Proving Temple's hypothesis for ¹A′, ³A′ and ³A″ in LiHeH⁴⁺ (triangle with sides R and 3R/2 at 120°, R = 1.25 bohr)

Two electrons move in the continuum around fixed nuclei: He is a distance R from H and Li is 3R/2 from it, at an angle of 120°, where R = 1.25. In atomic units Ĥ = h₁ + h₂ + 1/r₁₂, with h = −∇²/2 − 2/r_He − 1/r_H − 3/r_Li. Energies omit the nuclear repulsion, 2/1.25 + 3/1.875 + 6/2.7243 ≈ 5.402. The point group is Cs, with He at (1.53, 0, 0), H at (0.47, −0.66, 0) and Li at (−1.18, 0.22, 0). In each of the sectors ¹A′ (totally symmetric), ³A′ and ³A″ (transforming like z), the levels are E₀ ≤ E₁ ≤ …, with each multiplet counted once. How much repulsion must a bound on E₁ keep for Temple's inequality to bound E₀?

Bounds are rounded outwards (lower ones and ρ down, upper ones up). Gaps and widths come from the printed numbers, and the gaps are rounded up.

For a normalized ψ of K symmetrized correlated Gaussians, λ = ⟨Ĥ⟩ is an upper bound and r = (Ĥ − λ)ψ is the residual. If λ < ρ ≤ E₁, then (Ĥ − E₀)(Ĥ − ρ) ≥ 0, which gives Temple's E₀ ≥ λ − ‖r‖²/(ρ − λ). Even with half its kinetic energy, h is certified to stay above −11.9. So with T the electrons' kinetic energy and any s > 0, Ĥ + c ≥ (T + s)/2 for c = 23.8 + s/2. Dividing the product by Ĥ + c discounts the residual's short wavelengths, and gives the weighted bound E₀ ≥ λ − μ(ρ + c)/(ρ − λ) for a certified μ ≥ 2⟨r|(T + s)⁻¹|r⟩. Both norms are rounded up far enough to cover the rounding of λ.

The states of h below −1.18 are counted by the eigenvalues above 1 of its Birman–Schwinger kernel. Expanding that in 1518 Sturmians, with a bound on the rest, shows that eigenvalue number 18 is at most 0.977, so there are only 17: 12×a′ + 5×a″. Gaussian orbitals |i⟩ approximate those, and 5×a′ + 2×a″ more, marked °, allow for correlation. Bounds on their residuals prove h ≥ Σ eᵢ|i⟩⟨i| − 1.18(1 − P), where P projects on all 24. These are the main ones used below, with their radius about the centre of charge, their mean inverse distance from each kind of centre (which shows where they sit) and their e:

orbital | √⟨r²⟩ | ⟨1/r_He⟩ | ⟨1/r_H⟩ | ⟨1/r_Li⟩ | e
1a′ | 1.30 | 0.37 | 0.55 | 2.98 | −5.781
2a′ | 1.52 | 1.80 | 1.03 | 0.44 | −4.039
3a′ | 1.44 | 0.98 | 1.11 | 0.69 | −2.897
4a′ | 1.71 | 0.52 | 0.61 | 0.72 | −2.412
1a″ | 1.8 | 0.47 | 0.59 | 0.71 | −2.392
5a′ | 2.4 | 0.32 | 0.43 | 0.78 | −2.046
6a′ | 2.1 | 0.55 | 0.67 | 0.66 | −1.999
2a″ | 2.2 | 0.59 | 0.55 | 0.54 | −1.894
7a′ | 2.7 | 0.57 | 0.55 | 0.40 | −1.738
3a″ | 2.6 | 0.39 | 0.46 | 0.42 | −1.497
9a′ | 2.4 | 0.60 | 0.52 | 0.55 | −1.461
10a′ | 3.2 | 0.45 | 0.45 | 0.37 | −1.375
4a″ | 3.4 | 0.32 | 0.37 | 0.38 | −1.301
5a″ | 3.0 | 0.43 | 0.39 | 0.42 | −1.221
6a″° | 2.2 | 0.70 | 0.64 | 0.73 | −0.909
7a″° | 2.4 | 0.51 | 0.54 | 1.00 | −0.368

Without repulsion a configuration has its bare energy, the sum of its e. A state with an electron outside P is only known to lie above −5.781 − 1.18 = −6.961, a ceiling on every bound from these orbitals. Bazley's projection restores part of the repulsion: by Cauchy–Schwarz, 1/r₁₂ is at least the operator that is (Q r₁₂ Q)⁻¹ on a set Q of configurations and 0 elsewhere, so that replacement lowers every level. A bound is set either by an eigenvalue of the matrix inside Q or by something left outside. Q starts from the lowest two configurations. Each later step adds the lowest one outside if that holds the bound down, and otherwise the one that gains most at that step. The first few give a certificate: with their bare energies D on a diagonal and a rounded matrix M ≥ Q r₁₂ Q, completing squares in D + M⁻¹ − x leaves as many negative ones as there are eigenvalues below x. That is done with the exact M⁻¹ and shown rounded, without terms under 0.0005, and rounding M and x can leave it a little below the table's row for the same configurations. The conclusions use each table's last row, and not these short certificates. Each table also shows how far below λ the two bounds on E₀ fall with that ρ, rounded up.

¹A′ has 17·18/2 (a′⊗a′) + 7·8/2 (a″⊗a″) = 181 configurations. With K = 256 (47 s), λ = −9.864330, ‖r‖² = 0.322, s = 5, c = 26.3 and μ = 2.82×10⁻⁶.

added to Q | its bare energy | ρ set by | ρ | ρ − λ | Temple gap | weighted gap
nothing |  | 1a′ 2a′ | −9.820 | 0.044330 | 7.27 | 0.001049
(1a′)² | −5.781 − 5.781 = −11.562 | 1a′ 2a′ | −9.820 | 0.044330 | 7.27 | 0.001049
1a′ 2a′ | −5.781 − 4.039 = −9.820 | Q's matrix | −9.419 | 0.445330 | 0.724 | 0.000107
1a′ 3a′ | −5.781 − 2.897 = −8.678 | Q's matrix | −9.407 | 0.457330 | 0.705 | 0.000105
1a′ 4a′ | −5.781 − 2.412 = −8.193 | Q's matrix | −9.405 | 0.459330 | 0.702 | 0.000104
1a′ 7a′ | −5.781 − 1.738 = −7.519 | Q's matrix | −9.403 | 0.461330 | 0.698 | 0.000104
2a′ 3a′ | −4.039 − 2.897 = −6.936 | Q's matrix | −9.402 | 0.462330 | 0.697 | 0.000104
all 181 |  | Q's matrix | −9.390 | 0.474330 | 0.679 | 0.000101

Dropping the repulsion already gives ρ > λ. For the first three, with x = −9.408:

rows of M | rows of M⁻¹, to four decimals | diagonal of D + M⁻¹ − x
0.737  −0.095  −0.123 | 1.3828  0.0696  0.1015 | −0.7712
−0.095  2.522  −0.436 | 0.0696  0.4158  0.0961 | 0.0038
−0.123  −0.436  1.975 | 0.1015  0.0961  0.5339 | 1.2639

The quadratic form is about 1.264(v₃ + 0.080v₁ + 0.076v₂)² − 0.779(v₁ − 0.079v₂)² + 0.0014v₂². Outside Q nothing is below 1a′ 4a′ at −8.193, so E₁ ≥ −9.408, against the table's −9.407.

³A′ has 17·16/2 (a′⊗a′) + 7·6/2 (a″⊗a″) = 157 configurations. With K = 256 (45 s), λ = −9.3968832, ‖r‖² = 0.319, s = 5, c = 26.3 and μ = 4.48×10⁻⁶.

added to Q | its bare energy | ρ set by | ρ | ρ − λ | Temple gap | weighted gap
nothing |  | 1a′ 3a′ | −8.678 | 0.7188832 | 0.444 | 0.0001099
1a′ 2a′ | −5.781 − 4.039 = −9.820 | 1a′ 3a′ | −8.678 | 0.7188832 | 0.444 | 0.0001099
1a′ 3a′ | −5.781 − 2.897 = −8.678 | 1a′ 4a′ | −8.193 | 1.2038832 | 0.265 | 0.0000674
1a′ 4a′ | −5.781 − 2.412 = −8.193 | Q's matrix | −8.166 | 1.2308832 | 0.260 | 0.0000661
1a′ 10a′ | −5.781 − 1.375 = −7.156 | Q's matrix | −8.159 | 1.2378832 | 0.258 | 0.0000657
1a′ 6a′ | −5.781 − 1.999 = −7.780 | Q's matrix | −8.154 | 1.2428832 | 0.257 | 0.0000655
1a′ 9a′ | −5.781 − 1.461 = −7.242 | Q's matrix | −8.149 | 1.2478832 | 0.256 | 0.0000652
all 157 |  | Q's matrix | −8.124 | 1.2728832 | 0.251 | 0.0000640

Dropping the repulsion already gives ρ > λ. For the first three, with x = −8.167:

rows of M | rows of M⁻¹, to four decimals | diagonal of D + M⁻¹ − x
2.538  −0.406  −0.146 | 0.4092  0.0824  0.0343 | −1.2438
−0.406  2.039  −0.056 | 0.0824  0.5074  0.0215 | −0.0036
−0.146  −0.056  1.877 | 0.0343  0.0215  0.5361 | 0.5101

The quadratic form is about −1.244(v₁ − 0.066v₂ − 0.028v₃)² + 0.511(v₃ + 0.047v₂)² + 0.0008v₂². Outside Q nothing is below 1a′ 5a′ at −7.827, so E₁ ≥ −8.167, against the table's −8.166.

³A″ has 17·7 (a′⊗a″) = 119 configurations. With K = 256 (71 s), λ = −7.59960, ‖r‖² = 0.597, s = 5, c = 26.3 and μ = 3.22×10⁻⁵.

added to Q | its bare energy | ρ set by | ρ | ρ − λ | Temple gap | weighted gap
nothing |  | 1a′ 2a″ | −7.675 | −0.07540 | no bound | no bound
1a′ 1a″ | −5.781 − 2.392 = −8.173 | Q's matrix | −7.637 | −0.03740 | no bound | no bound
1a′ 2a″ | −5.781 − 1.894 = −7.675 | 1a′ 3a″ | −7.278 | 0.32160 | 1.86 | 0.00191
1a′ 3a″ | −5.781 − 1.497 = −7.278 | Q's matrix | −7.220 | 0.37960 | 1.58 | 0.00162
1a′ 6a″° | −5.781 − 0.909 = −6.690 | Q's matrix | −7.207 | 0.39260 | 1.53 | 0.00157
1a′ 5a″ | −5.781 − 1.221 = −7.002 | Q's matrix | −7.200 | 0.39960 | 1.50 | 0.00154
1a′ 7a″° | −5.781 − 0.368 = −6.149 | Q's matrix | −7.195 | 0.40460 | 1.48 | 0.00153
all 119 |  | Q's matrix | −7.183 | 0.41660 | 1.44 | 0.00148

In this order it takes two configurations to lift ρ above λ. For the first three, with x = −7.22:

rows of M | rows of M⁻¹, to four decimals | diagonal of D + M⁻¹ − x
1.865  −0.494  0.003 | 0.5659  0.1122  0.0025 | −0.3871
−0.494  2.493  −0.075 | 0.1122  0.4237  0.0116 | −0.0313
0.003  −0.075  2.714 | 0.0025  0.0116  0.3688 | 0.3108

The quadratic form is about −0.387(v₁ − 0.290v₂ − 0.006v₃)² + 0.311(v₃ + 0.040v₂)² + 0.0007v₂². Outside Q nothing is below 1a′ 4a″ at −7.082, so E₁ ≥ −7.22.

Below, E₀ is enclosed by λ and the smallest gap. Separate Ritz calculations bound E₁ from above. The width of E₀'s enclosure is given relative to the ionization energy (the ion's ground energy, from a separate trial function, less this level's upper bound: −5.777 + 9.864 = 4.087 for ¹A′, −5.777 + 9.396 = 3.619 for ³A′, −5.777 + 7.599 = 1.822 for ³A″).

sector | leading configurations of E₀ → E₁ (uncertified) | E₀ | width | E₁ | E₁ − E₀
¹A′ | (1a′)² (93%) → 1a′ 2a′ (95%) | [−9.864431, −9.864330] | 0.0025% | [−9.39, −9.370] | [0.474, 0.495]
³A′ | 1a′ 2a′ (99%) → 1a′ 3a′ (96%) | [−9.3969472, −9.3968832] | 0.0018% | [−8.124, −8.105] | [1.272, 1.292]
³A″ | 1a′ 1a″ (87%) → 1a′ 2a″ (84%) | [−7.60108, −7.59960] | 0.081% | [−7.183, −7.150] | [0.416, 0.452]

The lowest triplet is ³A′, as the same methods give ³A″ ≥ −7.60108.